Bounds on the spin states of a square-planar d⁷ complex

The cluster has seven orbitals and 11 electrons, with model parameters in eV:
- ion A: orbitals xz, yz, xy, z² and x²−y² at ε = −15.6, with x²−y² raised by 2; U = 4, J = 0.6
- ligand L: orbitals z² and x²−y² at ε = 0; no interaction
Each atom has Σ εᵢnᵢ + U Σ nᵢ↑nᵢ↓, plus Kanamori's (U − 5J/2)nᵢnⱼ − 2J Sᵢ·Sⱼ + J(c†ᵢ↑c†ᵢ↓cⱼ↓cⱼ↑ + h.c.) for each pair of its orbitals. The hopping −t Σσ (c†ᵢσ cⱼσ + h.c.) has t = 1.2 for A(z²)–L(z²); t = 2.04 for A(x²−y²)–L(x²−y²). Ligand orbitals are named after the d orbitals whose symmetry they share.

E(S) is this finite model's lowest energy with total spin S, measured from −52.6 eV, the rounded minimum without hopping. Which spin is lowest, and how much of the Hilbert space does a proof need?

Bounds are rounded outwards (lower ones down, upper ones up, after a tiny safety margin that can shift even round values). Unless stated otherwise, differences and percentages come from the printed numbers.

Write n(s) for an atom with n electrons and spin s. The atomic multiplets used below are
- A: 7(3/2) at −52.6; 7(1/2) at −52.4, −48.8 and −46.8; 8(0) at −49.038, −47.4, −45.4 and −42.762; 8(1) at −48.6 and −46.6; 9(1/2) at −42.4 and −40.4; 10(0) at −32
- L: 0 for any filling

Sort the states of spin S into classes by the multiplet on each atom. If a state's parts have lengths xₖ, then ⟨H⟩ ≥ Σ fₖxₖ² − 2Σ τₖₗxₖxₗ, where fₖ is class k's atomic energy and τₖₗ, for l < k, is the norm of the hopping between two classes. So this comparison matrix's lowest eigenvalue bounds E(S) from below. H also conserves the parity of the electron count in each of {A(z²), L(z²)}, {A(x²−y²), L(x²−y²)}, A(xz), A(yz) and A(xy), so each parity sector can have its own matrix, and E(S) is at least the least of their bounds. Numerically a lowest state lies in (odd, even, even, even, even) for S = 1/2 and (odd, odd, even, even, odd) for S = 3/2. There the matrix has 12 classes for S = 1/2 and four classes for S = 3/2.

class | A L | f | τ to earlier rows, S = 1/2 | τ to earlier rows, S = 3/2 | x² at the bound, S = 1/2 | true weight
1 | 7(3/2) 4(0) | 0 | no such state | – | – | –
2 | 7(1/2) 4(0) | 0.2 | – | no such state | 0.683 | 0.696
3 | 8(0) 3(1/2) | 3.562 | 1.19 to 2 | no such state | 0.064 | 0.061
4 | 7(1/2) 4(0) | 3.8 | – | no such state | 0.00003 | <10⁻⁵
5 | 8(1) 3(1/2) | 4 | 2.45 to 2 | 1.20 to 1 | 0.179 | 0.179
6 | 8(0) 3(1/2) | 5.2 | 1.42 to 2 | no such state | 0.045 | 0.040
7 | 7(1/2) 4(0) | 5.8 | 0.0235 to 3, 0.472 to 5, 0.273 to 6 | no such state | 0.001 | 0.001
8 | 8(1) 3(1/2) | 6 | no such state | 2.04 to 1 | – | –
9 | 8(0) 3(1/2) | 7.2 | 0.113 to 2, 1.20 to 4, 0.589 to 7 | no such state | 0.0007 | 0.00007
10 | 8(0) 3(1/2) | 9.838 | 0.0371 to 2, 1.05 to 7 | no such state | 0.0003 | 0.0001
11 | 9(1/2) 2(0) | 10.2 | 1.41 to 3, 1.04 to 5, 0.600 to 6, 0.281 to 10 | no such state | 0.006 | 0.003
12 | 9(1/2) 2(1) | 10.2 | 2.45 to 3, 0.600 to 5, 1.04 to 6, 0.487 to 10 | no such state | 0.009 | 0.009
13 | 9(1/2) 2(0) | 12.2 | 0.117 to 3, 2.50 to 5, 1.44 to 6, 1.04 to 9, 0.588 to 10 | no such state | 0.011 | 0.010
14 | 9(1/2) 2(1) | 12.2 | no such state | 2.04 to 5, 1.20 to 8 | – | –
15 | 10(0) 1(1/2) | 20.6 | 1.44 to 11, 2.50 to 12, 1.20 to 13 | no such state | 0.0005 | 0.0004

With their entries unrounded, the matrices' lowest eigenvalues are at least −1.787 and −0.950. Next, keep all states below a cut in f. Alone they give an upper bound. Keeping their coupling to the rest, whose own block is replaced by floors from its comparison matrix, gives a lower bound. For S = 1/2 the cuts keep 4, 19, 58, 90 and 110 of 112 states. The last row is a verified diagonalization, and the others took 0.2 s in all.

method | E(1/2) | E(3/2)
classes by charge alone | ≥ −1.983 | ≥ −1.192
classes by multiplet | ≥ −2.374 | ≥ −0.998
classes by multiplet and parity | ≥ −1.787 | ≥ −0.950
cut at 1 eV | [−1.787, 0.201] | [−0.950, 0.001]
cut at 3 eV | [−1.787, 0.201] | [−0.950, 0.001]
cut at 6 eV | [−1.787, −1.489] | [−0.950, −0.332]
cut at 10 eV | [−1.774, −1.490] | [−0.950, −0.897]
cut at 16 eV | [−1.741, −1.731] | [−0.950, −0.949]
all states | [−1.7401, −1.7400] | [−0.9492, −0.9491]

For S = 1/2 the multiplet bound in the sector shown misses the last row's upper end by 0.047 eV, or 2.7% of |E(1/2)|, which measures the gain from hopping. Making the true state's couplings between classes all negative accounts for 75% of the unrounded slack; that part is interference around loops of classes. Finer classes needn't help: for S = 1/2, splitting the charge classes by multiplet lowers the bound. The ground state is a doublet, and the quartet is 790.8 to 791.0 meV higher. Given its upper bound, the rows down to classes by charge alone already exclude the other spin shown.

With every hopping scaled, the bound by multiplet and parity and a numerical eigenvector give these brackets.

factor | E(1/2) | E(3/2) | width/|E(1/2)|
0.25 | [0.05186, 0.05224] | [−0.06535, −0.06534] | –
0.5 | [−0.3661, −0.3611] | [−0.25571, −0.25570] | 1.4%
1.5 | [−3.690, −3.552] | [−1.94069, −1.94068] | 3.9%
2 | [−5.867, −5.607] | [−3.11991, −3.11990] | 4.6%